Ground-state bootstrap of two planar rotors with dipole-like coupling

The angles φⱼ have period 2π, and nⱼ = −i ∂/∂φⱼ has no cut-off. H = 2n₁² + n₂² + V, with
  V = 4 cos φ₁ + 4 cos φ₂ − 9 cos(φ₁ + φ₂) − 3 cos(φ₁ − φ₂).
Bound the ground energy E₀ on both sides.

Bounds, including derived ones, are rounded outwards (lower ones down, upper ones up). Gaps and growth factors come from the printed numbers.

The ground state is invariant under (φ₁, φ₂) → (−φ₁, −φ₂). For an angle θ, write i[H, θ] = 2κm with [θ, m] = i, and V′ = i[m, V]. The stationarity of m sin tθ is the recursion 2κt⟨m cos tθ m⟩ = ⟨V′ sin tθ⟩ − ½κt³⟨cos tθ⟩. For instance, at t = 1:
  θ = φ₁ + φ₂: κ = 3, m = (2n₁ + n₂)/3, V′ = (−8 sin φ₁ − 4 sin φ₂ + 27 sin(φ₁ + φ₂) + 3 sin(φ₁ − φ₂))/3
    ⟨m cos θ m⟩ = (27 − 4⟨cos φ₁⟩ − 8⟨cos φ₂⟩ − 3⟨cos 2φ₁⟩ − 9⟨cos(φ₁ + φ₂)⟩ + 3⟨cos 2φ₂⟩ + 8⟨cos(2φ₁ + φ₂)⟩ + 4⟨cos(φ₁ + 2φ₂)⟩ − 27⟨cos(2φ₁ + 2φ₂)⟩)/36
  θ = φ₁: κ = 2, m = n₁, V′ = −4 sin φ₁ + 9 sin(φ₁ + φ₂) + 3 sin(φ₁ − φ₂)
    ⟨m cos θ m⟩ = −0.5 − 0.25⟨cos φ₁⟩ + 1.5⟨cos φ₂⟩ + 0.5⟨cos 2φ₁⟩ − 1.125⟨cos(2φ₁ + φ₂)⟩ − 0.375⟨cos(2φ₁ − φ₂)⟩
  θ = φ₁ − φ₂: κ = 3, m = (2n₁ − n₂)/3, V′ = (−8 sin φ₁ + 4 sin φ₂ + 9 sin(φ₁ + φ₂) + 9 sin(φ₁ − φ₂))/3
    ⟨m cos θ m⟩ = (9 − 4⟨cos φ₁⟩ − 8⟨cos φ₂⟩ − 9⟨cos 2φ₁⟩ − 9⟨cos(φ₁ − φ₂)⟩ + 9⟨cos 2φ₂⟩ + 8⟨cos(2φ₁ − φ₂)⟩ + 4⟨cos(φ₁ − 2φ₂)⟩ − 9⟨cos(2φ₁ − 2φ₂)⟩)/36

For a real periodic F, H is the local energy ε = (H exp F)/exp F plus a positive form in the operators ∂ⱼ − ∂ⱼF. Take
  F = −1.1 cos φ₁ − 1.8 cos φ₂ + 0.6 cos(φ₁ + φ₂) + 0.2 cos(φ₁ − φ₂)
  ∂₁F = 1.1 sin φ₁ − 0.6 sin(φ₁ + φ₂) − 0.2 sin(φ₁ − φ₂)
  ∂₂F = 1.8 sin φ₂ − 0.6 sin(φ₁ + φ₂) + 0.2 sin(φ₁ − φ₂)
  ε = −3.43 + 3.24 cos φ₁ + 3.96 cos φ₂ + 1.33 cos 2φ₁ − 7.2 cos(φ₁ + φ₂) − 2.4 cos(φ₁ − φ₂) + 1.5 cos 2φ₂ − 1.32 cos(2φ₁ + φ₂) − 0.44 cos(2φ₁ − φ₂) − 1.08 cos(φ₁ + 2φ₂) − 0.36 cos(φ₁ − 2φ₂) + 0.54 cos(2φ₁ + 2φ₂) + 0.06 cos(2φ₁ − 2φ₂)
A sum of squares proves ε ≥ −14.18, so E₀ ≥ −14.18. With more harmonics,
  F = −1.51 cos φ₁ − 2.41 cos φ₂ − 0.1 cos 2φ₁ + 0.59 cos(φ₁ + φ₂) + 0.16 cos(φ₁ − φ₂) − 0.15 cos 2φ₂
  ε = −5.8297 + 2.1835 cos φ₁ + 3.132 cos φ₂ + 1.5745 cos 2φ₁ − 7.118 cos(φ₁ + φ₂) − 2.107 cos(φ₁ − φ₂) + 2.20965 cos 2φ₂ + 0.604 cos 3φ₁ − 1.7818 cos(2φ₁ + φ₂) − 0.4832 cos(2φ₁ − φ₂) − 1.4219 cos(φ₁ + 2φ₂) − 0.3856 cos(φ₁ − 2φ₂) + 0.723 cos 3φ₂ + 0.04 cos 4φ₁ − 0.236 cos(3φ₁ + φ₂) − 0.064 cos(3φ₁ − φ₂) + 0.52215 cos(2φ₁ + 2φ₂) + 0.0384 cos(2φ₁ − 2φ₂) − 0.177 cos(φ₁ + 3φ₂) − 0.048 cos(φ₁ − 3φ₂) + 0.045 cos 4φ₂
Now ε ≥ −13.8, so E₀ ≥ −13.8.

At level L, an operator O combines products of up to L of V's exponentials, and of up to L − 1 with one nⱼ. Every state has ⟨O†O⟩ ≥ 0, and the ground state is stationary and has ⟨O†[H, O]⟩ ≥ 0 too. The least and greatest ⟨H⟩ that they allow bound E₀, by exactly checked semidefinite duals. The gap is from the lower bound to the best trial energy, relative to the zero-point energy, E₀ − min V ≈ 6.38.

L | operators | lower, from ⟨O†O⟩ alone | lower | upper | gap | seconds
1 | 11 | −13.98 | −13.94 | none | 0.050 | 0.08
2 | 43 | −13.6271 | −13.61888 | −12.48 | 8.2×10⁻⁵ | 0.6
3 | 99 | −13.61912 | −13.618369 | −13.598 | 2.0×10⁻⁶ | 10

Trial states give E₀ ≤ −13.50 (a product state) and E₀ ≤ −13.618356 (all |nⱼ| ≤ 15). With constraints left out at level 2:

restriction | lower | distance from the best trial energy grows by
only multiples of one term's angle | −13.6197 | ×2.6
⟨O†[H, O]⟩ ≥ 0 only at level 1, stationarity kept | −13.6256 | ×14
no new operator uses φ₁ + φ₂ | −13.6199 | ×2.9
no new operator uses φ₁ − φ₂ | −13.6200 | ×3.1
no new operator uses φ₂ | −13.6203 | ×3.7

The constraints bound other means too. The last two columns are uncertified.

mean of | certified at level 2, with ⟨H⟩ ≤ the trial energy | an optimum of ⟨O†O⟩ ≥ 0 at level 1 | product state
cos(φ₁ − φ₂) | [0.74055, 0.74078] | 0.74 | 0.79
cos(φ₁ + φ₂) | [0.81776, 0.81796] | 0.82 | 0.79
cos φ₁ | [−0.86359, −0.86335] | −0.86 | −0.87
cos φ₂ | [−0.90059, −0.90043] | −0.90 | −0.91
n₁² | [0.8870, 0.8886] | 0.77 | 0.90
n₁n₂ | [0.21168, 0.21217] | 0.17 | 0 within 10⁻⁴
n₂² | [1.24441, 1.24540] | 1.13 | 1.28

O = 0.4 sin φ₁ − sin φ₂ + 0.1 sin(φ₁ − φ₂) has zero mean, ⟨O[H, O]⟩ ≤ 0.852 and ⟨O²⟩ ≥ 0.187, so E₁ − E₀ ≤ 4.557 (diagonalization gives 4.425). The harmonic approximation min V + ½Σω, with min V ≈ −20 and ω ≈ 4.97, 8.45, gives −13.29, which is provably too high.